Consistent marginals for the spin-1 Heisenberg two-leg ladder with biquadratic exchange

Each cell n ∈ ℤ has spins aₙ and bₙ of length 1 (ħ = 1), and

H = Σₙ [aₙ·aₙ₊₁ + bₙ·bₙ₊₁ + 0.5 aₙ·bₙ − 0.5 [(aₙ·aₙ₊₁)² + (bₙ·bₙ₊₁)²] − 0.25 (aₙ·bₙ)²].

Bound the ground-state energy per cell, e, by requiring a cluster's density matrix to look translation invariant.

Gaps and percentages come from the printed, rounded numbers, unless stated otherwise.

On the consecutive sites b₁, a₂, b₂, a₃, b₃, a₄ (written b₁…a₄), sharing each term equally among its copies gives

K = (1/2) (a₂·a₃ + a₃·a₄ + b₁·b₂ + b₂·b₃) + (1/4) (a₂·b₂ + a₃·b₃) − (1/4) [(a₂·a₃)² + (a₃·a₄)² + (b₁·b₂)² + (b₂·b₃)²] − (1/8) [(a₂·b₂)² + (a₃·b₃)²],

whose translates add up to H. The lowest sectors of K begin at −5.864 for total spin 0 (15 multiplets), −6.060 for 1 (36) and −6.5282 for 2 (40). So e ≥ −6.5282 (bounds are verified and rounded outwards). Averaged over translations, the true state has the same reduced density matrix (marginal) on b₁…a₃ and b₂…a₄, and minimizing ⟨K⟩ under that condition raises the bound to −6.4413. To see what matters, each row below requires one more operator to have the same mean on all its copies in the cluster. Each was picked for its gain and simplicity, from up to 13 tried at that step.

operator | copies' means in the previous optimal density matrix | e ≥ | part of the full gain so far | lost if only this row is dropped (from unrounded values)
bₙ·aₙ₊₁ | 0.80, 0.63, 0.80 | −6.4496 | 90% | 67%
{aₙ₊₁·bₙ, bₙ·aₙ₊₂} (anticommutator) | −2.25, −2.06 | −6.4468 | 94% | under 0.1%
bₙ·bₙ₊₁ | −1.34, −1.45 | −6.4451 | 96% | 2%
(bₙ·bₙ₊₁)² | 2.725, 2.698 | −6.4439 | 97% | 1%
(bₙ·aₙ₊₁)² | 1.064, 1.073, 1.075 | −6.4436 | 97% | under 0.1%
aₙ·aₙ₊₁ | −1.407, −1.395 | −6.44341 | 98% | 1%
(aₙ·aₙ₊₁)² | 2.702, 2.726 | −6.4424 | 99% | 1%

The multipliers of these conditions add terms that cancel between translates. Rounded, they give the certificate

K′ = 0.33 a₂·a₃ + 0.67 a₃·a₄ + 0.67 b₁·b₂ + 0.33 b₂·b₃ + 0.25 a₂·b₂ + 0.25 a₃·b₃ − 0.34 (a₂·a₃)² − 0.16 (a₃·a₄)² − 0.16 (b₁·b₂)² − 0.34 (b₂·b₃)² − 0.125 (a₂·b₂)² − 0.125 (a₃·b₃)² + 0.31 b₁·a₂ − 0.63 b₂·a₃ + 0.32 b₃·a₄ − 0.01 {a₂·b₁, b₁·a₃} + 0.01 {a₃·b₂, b₂·a₄} − 0.01 (b₂·a₃)² + 0.01 (b₃·a₄)².

The lowest sectors of K′ begin at −6.433 for total spin 0, −6.440 for 1 and −6.44294 for 2. So e ≥ −6.4430. The last row's −6.4424 uses the multipliers before rounding, and the full −6.4413 uses all the conditions, in separate certificates.

Matrix-product states of bond dimension χ give e ≤ −5.455 (χ = 2), −5.877 (χ = 4), −6.046 (χ = 8), −6.094 (χ = 16) and −6.110 (χ = 32). The best product state found has −5.000, so the correlation energy is about 1.110. The table's three lower bounds impose no condition, equal means for the terms of H, and equal marginals. The gap from the third to −6.110 is given relative to the correlation energy.

best cluster tried of each length | states | no condition | terms of H | marginals | gap | time
a₁…a₃ | 243 | −7.386 | −7.381 | −7.370 | 114% | 0.2 s
b₁…a₄ | 729 | −6.5282 | −6.525 | −6.4413 | 30% | 0.1 s
a₁…a₄ | 2187 | −6.615 | −6.451 | −6.420 | 28% | 0.7 s
a₁…b₄ | 6561 | −6.722 | −6.420 (unconverged) | −6.420 | 28% | 5 s

Hence −6.420 ≤ e ≤ −6.110. The lower bound comes from the marginals on a₁…a₄, by a separate certificate that is not printed.

uncertified mean (a selection) | optimum on 6 spins | on 8 | trial state
aₙ·aₙ₊₁ | −1.402 | −1.404 | −1.297
bₙ·bₙ₊₁ | −1.402 | −1.404 | −1.297
aₙ·bₙ | −0.868 | −0.836 | −0.992
(aₙ·aₙ₊₁)² | 2.709 | 2.710 | 2.502
(bₙ·bₙ₊₁)² | 2.709 | 2.710 | 2.502
(aₙ·bₙ)² | 1.973 | 1.935 | 2.072
bₙ·aₙ₊₁ | 0.703 | 0.709 | 0.807
{aₙ₊₁·bₙ, bₙ·aₙ₊₂} | −2.120 | −2.156 | −2.032

The optimum has entropy 2.80 bits on b₁…a₄ but 3.35 on b₁…a₃, a drop that no translation-invariant state can have. On a₁…b₄ the drop is 2.8 bits.

With coefficient g on O = (aₙ·bₙ)², equal marginals within a₁…a₄ and freshly optimized trial states with χ ≤ 16 give:

g | e ≥ | e ≤ | product state | gap | ⟨O⟩ at the optimum | in the trial state
−0.125 | −6.185 | −5.840 | −4.750 | 32% | 1.827 | 1.981
−0.25 | −6.420 | −6.094 | −5.000 | 30% | 1.935 | 2.076
−0.375 | −6.669 | −6.359 | −5.250 | 28% | 2.049 | 2.176
−0.5 | −6.932 | −6.638 | −5.500 | 26% | 2.166 | 2.283
−0.75 | −7.504 | −7.239 | −6.000 | 21% | 2.411 | 2.537